Relaxation rate of a birth–death process with inflow

A count n = 0, 1, 2, … rises by one at rate b(n) = 4 (inflow) and falls by one at rate d(n) = 0.05n(n − 1)(n − 2) + 2 min(n, 1) (three-body loss + service). Bound the generator's gap Δ, with no cut-off on n.

Bounds are rounded outwards (lower ones down, upper ones up), and the constant B in Hardy's inequality is rounded up. Percentages come from the printed bounds.

For any observable f, the differences f(n+1) − f(n) decay under a tridiagonal matrix whose row n is −d(n), a(n) = b(n) + d(n+1), −b(n+1). Constants drop out, so its lowest level is Δ. A positive trial vector with successive ratios v(n) gives Chen's Barta-type bound Δ ≥ inf κ(n), κ = a(n) − d(n)/v(n−1) − b(n+1)v(n).
With v = 1, κ = 0.15n² − 0.15n for n ≥ 1, and runs 2, 0, 0.3, 0.9, 1.8, 3, …. Its least value is at n = 1, and gives no bound.

From π(n+1)/π(n) = b(n)/d(n+1), the equilibrium π runs 0.029, 0.058, 0.116, 0.202, 0.252, 0.202, 0.101, 0.032, 0.0069, …, with median 4. Hardy's inequality gives Δ ≥ 1/(4B), where B is the largest product of a tail's probability and the resistance Σ1/(πb) between it and the median. From the unrounded π, the largest on each side are 0.20304 × 3.3937 for n ≤ 2 and 0.34295 × 0.99117 for n ≥ 5. So Δ ≥ 1/(4 × 0.69) ≥ 0.362.

To force κ ≥ x, take p(n) = b(n+1)v(n) from the pivots p(n) = a(n) − x − b(n)d(n)/p(n−1):
n | b | d | a | p at x = 1.2, rounded down | at 1.21, up
0 | 4 | 0 | 6 | 4.8 | 4.79
1 | 4 | 2 | 6 | 3.133 | 3.12
2 | 4 | 2 | 6.3 | 2.546 | 2.526
3 | 4 | 2.3 | 7.2 | 2.386 | 2.348
4 | 4 | 3.2 | 9 | 2.435 | 2.339
5 | 4 | 5 | 12 | 2.586 | 2.24
6 | 4 | 8 | 16.5 | 2.925 | 1.005
7 | 4 | 12.5 | 22.8 | 4.505 | −28.16
8 | 4 | 18.8 | 31.2 | – | –
As p(7) ≥ b(8), continue with v = 1. Then κ(8 + j) − 1.2 ≥ 0.15j² + 2.25j + 7.2 ≥ 0, so Δ ≥ 1.2. The pivot −28.16 shows that a finite block has a level at or below 1.21, so Δ ≤ 1.21.

The same two tests, with x optimized:
pivots kept | tail v | Δ ≥ | Δ ≤ | width over the best upper bound | seconds
2 | 1 | 0.299 | 3.18 | 240% | 0.04
3 | 1 | 0.388 | 2.08 | 141% | 0.04
5 | 1 | 0.967 | 1.36 | 33% | 0.03
6 | 1 | 1.146 | 1.252 | 8.8% | 0.04
8 | 1 | 1.2009 | 1.2039 | 0.25% | 0.04
9 | 1 | 1.20188 | 1.20219 | 0.026% | 0.04
11 | 1 | 1.20197 | 1.20198 | <0.001% | 0.04

So 1.20197 ≤ Δ ≤ 1.20198, a width of under 0.001% of the upper bound. Hardy reaches 30% of that bound. The test function n has ⟨b⟩/Var n ≈ 4.00/2.65, about 1.26 times that bound (uncertified).